Electrons at fillings 2/9, 4/11 and 5/7 of bilayer graphene's N = 2 Landau level, with Rytova–Keldysh screening

Spin-polarized electrons on the infinite plane are confined to bilayer graphene's N = 2 Landau level, with ν particles per flux quantum. Lengths are in magnetic lengths ℓ, and energies in e²/ℓ. The sheet is polarizable, with screening length 2. The pair potential is v(r) = ∫₀^∞ exp(−z) dz/√(r² + 4z²), with transform v̂(k) = 2π/(k(1 + 2k)). The level's form factor is F = 1 − (1/2)x + (1/16)x², with x = k². We bound ε, the least interaction energy per particle less the uniform mean field, in this projected model.

Bounds are rounded outwards: lower ones and their terms down, and upper ones (the trial states' energies) up. Gaps and percentages come from the printed numbers.

The guiding centres Rⱼ have a structure factor s = ⟨|Σⱼ exp(ik·Rⱼ)|²⟩/N ≥ 0, averaged over angles and without the mean density's peak. Write x = k² and [f] = ∫s f exp(−x/2) dx. A particle has on average aₘ = 2ν − 2(−1)ᵐ + [Lₘ] ≥ 0 partners of relative angular momentum m, with Laguerre's Lₘ(x). The statistics make aₘ = 0 for even m. Pairs of holes can't be negative in number either, so aₘ ≥ 8 − 4/ν for odd m. With U = (1 − (1/2)x + (1/16)x²)² v̂/(4π), ε = ε₀ + [U]/2, where ε₀ = −½∫U exp(−x/2) dx = −0.21053, rounded down. Since s ≥ 0, any W ≤ U has [W] ≤ [U]. A certificate is a W whose moment the constraints bound from below. Interval arithmetic proves each inequality for all x > 0.

Those are the pair constraints. For three-fermion operators O, ⟨O†O + OO†⟩ ≥ 0 gives matrix conditions on the same unknowns. T2 is for a pair with odd m and a hole with angular momentum j about it, up to some m + j. Its diagonal is aₘ/4 + [ψ] ≥ 1, where ψ = 2(i!/(i + l)!) xˡ Lᵢ⁽ˡ⁾(x)² exp(−x/2), i = min(m, j) and l = |m − j|. T1 is for three particles, up to some total angular momentum, and starts with 3a₁ + a₃ ≥ 16 − 16/(3ν).

ν = 2/9.
W = 0.0549L₀ + 0.0322L₁ + 0.0179L₂ + 0.0068L₃ + 0.004L₄ + 0.0011L₅ = 0.1169 − 0.1099x + 0.0733x²/2 − 0.0338x³/6 + 0.0095x⁴/24 − 0.0011x⁵/120 ≤ U

x | 0.5 | 1 | 1.7 | 4 | 6 | 10 | 14.3
U | 0.1717 | 0.0527 | 0.0116 | 0 | 0.0022 | 0.1093 | 0.6789
W | 0.0704 | 0.0384 | 0.0115 | −0.0049 | 0.0018 | 0.0912 | 0.6377

So [W] = 0.0734 − 0.2338ν + 0.0322a₁ + 0.0068a₃ + 0.0011a₅, and ε ≥ −0.21053 + 0.01072 = −0.19981.

ν = 4/11.
W = 0.01601L₀ + 0.00795L₁ + 0.00448L₂ + 0.00121L₄ + 0.00015L₅ = 0.0298 − 0.0225x + 0.01324x²/2 − 0.00634x³/6 + 0.00196x⁴/24 − 0.00015x⁵/120 ≤ U

x | 0.5 | 1 | 2.5 | 4 | 7.4 | 10 | 15 | 22.4
U | 0.1717 | 0.0527 | 0.0015 | 0 | 0.0149 | 0.1093 | 0.8442 | 4.520
W | 0.0201 | 0.0129 | 0.0015 | −0.0023 | 0.0148 | 0.1018 | 0.8007 | 4.482

So [W] = 0.0272 − 0.0596ν + 0.00795a₁ + 0.00015a₅, and ε ≥ −0.21053 + 0.00276 = −0.20777.

ν = 5/7.
W = 0.0277L₀ + 0.0148L₁ + 0.00763L₂ + 0.00114L₃ + 0.00156L₄ + 0.00022L₅ = 0.05305 − 0.04082x + 0.02261x²/2 − 0.00958x³/6 + 0.00266x⁴/24 − 0.00022x⁵/120 ≤ U

x | 0.5 | 1 | 2.2 | 4 | 7.8 | 10 | 15 | 20.1
U | 0.1717 | 0.0527 | 0.0035 | 0 | 0.0221 | 0.1093 | 0.8442 | 2.937
W | 0.0353 | 0.0220 | 0.0035 | −0.0050 | 0.0221 | 0.1037 | 0.8144 | 2.910

So [W] ≥ 0.00445 + 0.0148(a₁ − 12/5) + 0.00114(a₃ − 12/5) + 0.00022(a₅ − 12/5), and ε ≥ −0.21053 + 0.00222 = −0.20831.

Upper bounds come from Hartree–Fock states. Uniform occupation gives νε₀, and each density wave adds its direct energy less its exchange. One crystal that converged poorly is left out.

State | ν = 2/9 | ν = 4/11 | ν = 5/7
uniform occupation | −0.0467 | −0.0765 | −0.1503
stripes | −0.1656 (period 5.5) | −0.1802 (period 4.9) | −0.1957 (period 5.1)
triangular Wigner crystal | −0.1864 | −0.1911 | −0.2021 (of holes)
triangular crystal of 2-particle bubbles | −0.1613 | −0.1855 | −0.1967 (of holes)
triangular crystal of 3-particle bubbles | −0.1269 | −0.1723 | −0.1873 (of holes)
triangular crystal of 4-particle bubbles | – | −0.1553 | –

Optimized lower bounds follow, first from the pair constraints up to a given m, and last with one group of them left out.

Constraints | ν = 2/9 | ν = 4/11 | ν = 5/7 | Time
s ≥ 0 alone | −0.2106 | −0.2106 | −0.2106 | –
m ≤ 1 | −0.2096 | −0.2105 | −0.2104 | 0.04 s
m ≤ 3 | −0.2031 | −0.2088 | −0.2088 | 0.07 s
m ≤ 5 | −0.1995 | −0.2078 | −0.2083 | 0.07 s
m ≤ 7 | −0.1993 | −0.2075 | −0.2082 | 0.06 s
m ≤ 11 | −0.1991 | −0.2074 | −0.2081 | 0.1 s
m ≤ 15 | −0.1990 | −0.2073 | −0.2081 | 0.1 s
m ≤ 19 | −0.1989 | −0.2073 | −0.2081 | 0.1 s
pairs and T1 to 15 | −0.1989 | −0.2073 | −0.2081 | 0.3 s
pairs and T2 to 4 | −0.1989 | −0.2073 | −0.2081 | 0.2 s
pairs and T2 to 10 | −0.1985 | −0.2061 | −0.2076 | 0.5 s
pairs and T1 to 15 and T2 to 16 | −0.1970 | −0.2049 | −0.2069 | 1.1 s
m ≤ 19 without the statistics' zeros | −0.1991 | −0.2076 | −0.2082 | –
m ≤ 19 without aₘ ≥ 0 | −0.2102 | −0.2103 | −0.2081 | –
m ≤ 19 without hole pairs | – | – | −0.2104 | –

With gaps relative to the best trial state's gain over uniform occupation:
At ν = 2/9, −0.1970 ≤ ε ≤ −0.1864 (7.6%); T1 and T2 close 15% of the gap that pairs leave.
At ν = 4/11, −0.2049 ≤ ε ≤ −0.1911 (12%); T1 and T2 close 15% of the gap that pairs leave.
At ν = 5/7, −0.2069 ≤ ε ≤ −0.2021 (9.3%); T1 and T2 close 20% of the gap that pairs leave.

The first amplitudes at the relaxations' optima are uncertified, and 0 means under 0.0005.

m | 1 | 3 | 5 | 7
pseudopotential Vₘ | 0.321 | 0.244 | 0.201 | 0.174
ν = 2/9: aₘ with pair constraints | 0 | 0 | 0 | 3.39
with T1 and T2 | 0 | 0 | 1.17 | 0.84
in the best trial state | 0.03 | 0.31 | 1.03 | 1.64
ν = 4/11: aₘ with pair constraints | 0 | 1.63 | 2.52 | 3.13
with T1 and T2 | 0 | 2.23 | 1.98 | 0.84
in the best trial state | 0.41 | 1.70 | 2.13 | 1.38
ν = 5/7: aₘ with pair constraints | 2.40 | 2.40 | 3.49 | 3.83
with T1 and T2 | 2.40 | 2.72 | 3.13 | 2.69
in the best trial state | 2.45 | 2.76 | 3.12 | 3.10